The one-dimensional soft-Coulomb model of [Be–H]⁺

Four electrons on a continuous line repel by w(r) = 1/√(r² + 0.25), in atomic units. Fixed nuclei of charges 4 and 1 at x = −1 and 1 attract each with v(x) = −4/√((x + 1)² + 0.25) − 1/√((x − 1)² + 0.25). E is the lowest singlet, and E′ the second singlet. Nuclear repulsion is not included.

Bounds, including those on v and orbital energies, are rounded outwards (lower ones down, upper ones up). Gaps come from the printed numbers.

Cutting the line at ±13 with Neumann conditions can only lower E, and v ≥ −0.405 outside. With one, two, three or four electrons out there, their repulsion dropped and the rest bounded as below, the energy is at least −13.603 − 0.405 = −14.008, −11.409 − 2 × 0.405 = −12.219, −6.444 − 3 × 0.405 = −7.659 or −4 × 0.405 = −1.620. So a lower bound for |x| < 13 holds on the whole line, up to −14.008.

At the nuclei, v(−1) = −8 − 1/√4.25 = −8.485 and v(1) = −4/√4.25 − 2 = −3.940. Inside the cuts, orbitals 1 to 4 have energies of at least −6.444, −3.805, −2.848, −1.929. Dropping w gives E ≥ −2 × 6.444 − 2 × 3.805 = −20.498.

A preliminary trial state gives E ≤ −14.79. Bazley's inequality w ≥ P[P(w + c)⁻¹P]⁻¹P − c holds for any projection P and shift c > 0. If P keeps the orbital products with energy under the cutoff −14.79 + 6c, all others stay at or above −14.79, and a finite matrix gives the bound. Projected singly, the pairs in the orbitals (1,1,2,2), even or odd under exchange, would trade means for harmonic means:
pair | number | ⟨w⟩ | 1/⟨1/(w + 0.2)⟩ − 0.2
(1,1) even | 1 | 1.510 | 1.394
(1,2) odd | 3 | 1.021 − 0.155 ≈ 0.866 | 0.770
(1,2) even | 1 | 1.021 + 0.155 ≈ 1.176 | 0.978
(2,2) even | 1 | 1.036 | 0.804
First order is about −20.498 + 1.510 + 3 × 0.866 + 1.176 + 1.036 ≈ −14.178. The cutoff −13.59 keeps 133 singlets and gives −14.910. The best trial state's main configurations in the first eight orbitals have these uncertified weights.
orbitals | energy | in that matrix's lowest state | in the best trial state
(1,1,2,2) | −2 × 6.444 − 2 × 3.805 = −20.498 | 0.6402 | 0.6279
(1,1,2,4) | −2 × 6.444 − 3.805 − 1.929 = −18.622 | 0.1628 | 0.1658
(1,1,2,3) | −2 × 6.444 − 3.805 − 2.848 = −19.541 | 0.1568 | 0.1617
(1,1,3,3) | −2 × 6.444 − 2 × 2.848 = −18.584 | 0.0119 | 0.0110
(1,2,2,3) | −6.444 − 2 × 3.805 − 2.848 = −16.902 | 0.0094 | 0.0103
(1,1,3,4) | −2 × 6.444 − 2.848 − 1.929 = −17.665 | 0.0085 | 0.0094
(1,2,3,3) | −6.444 − 3.805 − 2 × 2.848 = −15.945 | 0.0021 | 0.0025
all others | – | 0.0083 | 0.0114

Rayleigh–Ritz with walls at ±13 gives upper bounds, and gaps are relative to w's effect, 5.68.
c | cutoff | Neumann states | lower | upper | gap | time
0.2 | −13.59 | 133 | −14.91 | −14.80 | 1.9% | 0.37 s
0.5 | −11.79 | 331 | −14.862 | −14.811 | 0.90% | 0.71 s
1 | −8.79 | 1282 | −14.836 | −14.815 | 0.37% | 3.8 s
So −14.836 ≤ E ≤ −14.815. Removing electrons in turn (the least spin is lowest, by Lieb–Mattis) leaves [Be–H]²⁺ in [−13.603, −13.588], costing 1.212 to 1.248, then [Be–H]³⁺ in [−11.40752, −11.40729], costing 2.18048 to 2.19571, then [Be–H]⁴⁺ in [−6.44370, −6.44369], costing 4.96359 to 4.96383.

The same method encloses the other state.
state | bound without w (inside the cuts) | main orbitals and weight | lower | upper | minus E
second singlet | −19.541 | (1,1,2,3), 32% | −14.231 | −14.198 | [0.584, 0.638]

Moving the two nuclei gives:
distance | nuclear repulsion | that plus E | E′ − E
1 | 4w(1) = 3.5777 | [−12.509, −12.467] | [0.787, 0.866]
1.5 | 4w(1.5) = 2.5298 | [−12.877, −12.839] | [0.694, 0.784]
2 | 4w(2) = 1.9403 | [−12.896, −12.874] | [0.584, 0.638]
2.5 | 4w(2.5) = 1.5689 | [−12.875, −12.823] | [0.470, 0.570]
3.5 | 4w(3.5) = 1.1314 | [−12.803, −12.748] | [0.424, 0.525]
So along this path the total has a local minimum between 1 and 3.5.